A local average in the hard-core lattice gas on the simple cubic lattice

The infinite simple cubic lattice has a site at each integer (x,y,z). Bonds join sites that differ by (1,0,0), (0,1,0) or (0,0,1). Each site holds n = 0 or 1 particles. The Boltzmann weight has a factor (1 − nᵢnⱼ) for each bond and (1/2)^nᵢ for each site. Bound ⟨nᵢ⟩ on site (0,0,0), averaged over the lattice's symmetries, in any periodic Gibbs state.

Bounds are rounded outwards (lower ones down, upper ones up), and the gaps between them come from the printed numbers.

Averaging over lattice symmetries keeps a state Gibbs. In a Gibbs state any finite set of free sites has Boltzmann probabilities given its boundary (the Dobrushin–Lanford–Ruelle equations), but the boundary's distribution is unknown. So any quantity's average lies between its least and greatest conditional mean, and terms that average to zero by symmetry may be added to it first. The tables give these conditional means, with one boundary state for each distinct row of means, and in each ⟨X⟩ is the wanted average. Boundary states that break an exclusion, or leave the free sites no allowed state, cannot occur and are left out.

Let site 0 = (0,0,0) be free, with the boundary 1 = (1,0,0), 2 = (−1,0,0), 3 = (0,1,0), 4 = (0,−1,0), 5 = (0,0,1), 6 = (0,0,−1). Take X = n₀ and Y = (n₁ + n₂ + n₃ + n₄ + n₅ + n₆)/6. By symmetry ⟨X⟩ = ⟨Y⟩.
boundary | odds 0:1 | X | Y | X − (2/3)(X − Y) | X − (1/4)(X − Y)
000000 | 2:1 | 1/3 | 0 | 1/9 | 1/4
000001 | 1:0 | 0 | 1/6 | 1/9 | 0.042
000011 | 1:0 | 0 | 1/3 | 0.222 | 0.083
000111 | 1:0 | 0 | 1/2 | 0.333 | 0.125
001111 | 1:0 | 0 | 2/3 | 0.444 | 0.167
011111 | 1:0 | 0 | 5/6 | 0.556 | 0.208
111111 | 1:0 | 0 | 1 | 0.667 | 1/4
X − (2/3)(X − Y) is least at 000000 and 000001, so ⟨X⟩ ≥ 1/9. X − (1/4)(X − Y) is greatest at 000000 and 111111, so ⟨X⟩ ≤ 1/4.

Using every such identity gives a linear program for the boundary states' probabilities. Each row below adds one set of free sites, which replaces any that it contains. Gaps are relative to |⟨nᵢ⟩|, which is 0.157 at the last row's midpoint.
region added | unknowns | ⟨nᵢ⟩ ≥ | ⟨nᵢ⟩ ≤ | gap | time
each single site | 10 | 0.111 | 0.250 | 89% | 0.03 s
(0,0,0), (0,0,1) | 47 | 0.111 | 0.175 | 41% | 0.09 s
(0,0,0), (0,1,0), (0,0,1) | 582 | 0.135 | 0.175 | 25% | 1 s
(0,0,0), (0,0,1), (0,0,2) | 854 | 0.136 | 0.175 | 25% | 2 s
(0,0,0), (1,0,0), (0,1,0), (0,0,1) | 1,732 | 0.139 | 0.175 | 23% | 9 s

In row 2, the range is [0.000, 0.251] from one region and its own symmetries alone, [0.111, 0.215] with identities between single sites and [0.111, 0.183] with those between pairs. Using translations as the only lattice symmetry gives [0.111, 0.196]. The largest shifts, in total variation, that each neighbour alone can cause in a site's distribution sum to as much as 6×1/3 = 2.00, so Dobrushin's criterion does not apply. With the weight (1/2)^(nᵢ) changed to w^(nᵢ), row 2 gives [0.083, 0.101] at w = 1/5, [0.099, 0.138] at w = 1/3, [0.117, 0.205] at w = 2/3 and [0.121, 0.226] at w = 4/5.